Periodic minorants for the fluxonium potential 0.25φ² − cos φ + 0.1 cos 2φ

A Josephson junction shunted by an inductor, at zero flux, has H = 4n² + V in units of its charging energy, with V = 0.25φ² − cos φ + 0.1 cos 2φ. Here n = −i d/dφ, and φ runs over the whole line. Bound the two lowest levels, E₀ and E₁.

Bounds, including those on π² and E₁ − E₀, are rounded outwards (lower ones down, upper ones up). Gaps come from the printed numbers.

Replacing the cosines by −1.1 leaves an oscillator of frequency 2, so E₀ ≥ −0.10 and E₁ ≥ 1.90. To do better, take a whole number M, put z = cos(φ/M), and keep the first J of the positive terms in φ² = M²[2(1 − z) + (1/3)(1 − z)² + (4/45)(1 − z)³ + …], for |φ| ≤ πM. Neumann cuts at ±πM only lower the levels, so in each parity the lesser of the inner level and the least V outside is a lower bound. With M = 2, V > 8.7 outside, as π² > 9.8, and J = 1 gives V ≥ 0.8z⁴ − 2.8z² − 2z + 3.1 inside. The inner problem's lowest even and odd states ψ have the sign of a factor G, so μₜ = ∫zᵗGψ dφ are moments of a positive measure (Handy and Bessis). Write (H − E)Gh(z) = GR, with primes for d/dz. Then ∫GRψ dφ = 0 is their recursion.
For E₀, with G = 1 and μ₀ = 1:
  R = (z² − 1)h″ + zh′ + (0.8z⁴ − 2.8z² − 2z + 3.1 − E)h
  0.8μₜ₊₄ − 2.8μₜ₊₂ − 2μₜ₊₁ + [0.1(10t² + 31) − E]μₜ − t(t − 1)μₜ₋₂ = 0
  μ₄ = −3.875 + 1.25E + 2.5μ₁ + 3.5μ₂
  μ₅ = −5.125μ₁ + 1.25Eμ₁ + 2.5μ₂ + 3.5μ₃
  μ₆ = (−177 + 70E + 140μ₁ + 54μ₂ + 20Eμ₂ + 40μ₃)/16
At E = 0.517,
  h = z⁴ + 5z³ + 9.7z² + 11.8z + 7.65
  h′ = 4z³ + 15z² + 19.4z + 11.8
  h″ = 12z² + 30z + 19.4
  R = 0.8z⁸ + 4z⁷ + 4.96z⁶ − 6.56z⁵ − 12.457z⁴ + 5.475z³ + 6.8351z² − 3.0206z + 0.35995
R is positive for −1 < z < 1, with minimum 0.015 at z ≈ 0.894. As h > 0 too, the local energy E + R/h exceeds E, and E₀ > 0.517 (Barta).
For E₁, with G = sin(φ/4) and μ₀ = 1:
  R = (z² − 1)h″ + (2z + 1)h′ + (0.8z⁴ − 2.8z² − 2z + 3.35 − E)h
  0.8μₜ₊₄ − 2.8μₜ₊₂ − 2μₜ₊₁ + [0.05(20t² + 20t + 67) − E]μₜ + tμₜ₋₁ − t(t − 1)μₜ₋₂ = 0
  μ₄ = (−67 + 20E + 40μ₁ + 56μ₂)/16
  μ₅ = (−20 − 107μ₁ + 20Eμ₁ + 40μ₂ + 56μ₃)/16
  μ₆ = (−389 + 140E + 200μ₁ + 18μ₂ + 40Eμ₂ + 80μ₃)/32
At E = 2.86,
  h = z⁴ + 5z³ + 11.4z² + 15.3z + 15.4
  h′ = 4z³ + 15z² + 22.8z + 15.3
  h″ = 12z² + 30z + 22.8
  R = 0.8z⁸ + 4z⁷ + 6.32z⁶ − 3.76z⁵ − 9.11z⁴ + 0.81z³ + 3.266z² + 0.097z + 0.046
R is positive for −1 < z < 1, with minimum 0.045 at z ≈ −0.0150. Also h > 0, so E₁ > 2.86.

The table has the best bounds found for other M and J too, each with an exactly checked h. Diagonalization guides the choice of M, E and the highest moment, and the times leave out the lower orders run first. The gap is from E₀'s lower bound to its best upper bound, which is given below, relative to E₁ − E₀ ≈ 2.73.

M | J | highest moment in either parity | E₀ ≥ | E₁ ≥ | gap | seconds
2 | 1 | 12 | 0.531 | 2.87 | 0.014 | 0.2
2 | 2 | 12 | 0.5612 | 3.16 | 0.0033 | 0.2
3 | 1 | 20 | 0.553 | 3.17 | 0.0063 | 0.4
3 | 3 | 20 | 0.56973 | 3.2928 | 1.3×10⁻⁴ | 0.4
4 | 4 | 32 | 0.570065 | 3.29799 | 4.5×10⁻⁶ | 2
5 | 8 | 40 | 0.5700760 | 3.29823133 | 4.4×10⁻⁷ | 3

For M = 3 and J = 3 the potential is 3.2z⁶ − 4.8z⁴ − 4.2z³ + 3.15z² − 3.6z + 5.35. Moments up to z⁸, z¹², z¹⁶ and z²⁰ give E₀ ≥ 0.10, 0.558, 0.56944 and 0.56973.

From above, a Gaussian of variance v, and φ times it, have the energies
  1/v + 0.25v − exp(−0.5v) + 0.1 exp(−2v)
  3/v + 0.75v − (1 − v) exp(−0.5v) + 0.1(1 − 4v) exp(−2v)

oscillator states of each parity | v | E₀ ≤ | E₁ ≤
1 | 1.4 | 0.5738 | 3.364
4 | 1.4 | 0.5700859 | 3.298257
12 | 1 | 0.5700772 | 3.29823147
45 | 0.8 | 0.5700772 | 3.29823147

So the best bounds put the transition energy E₁ − E₀ in [2.72815413, 2.72815547].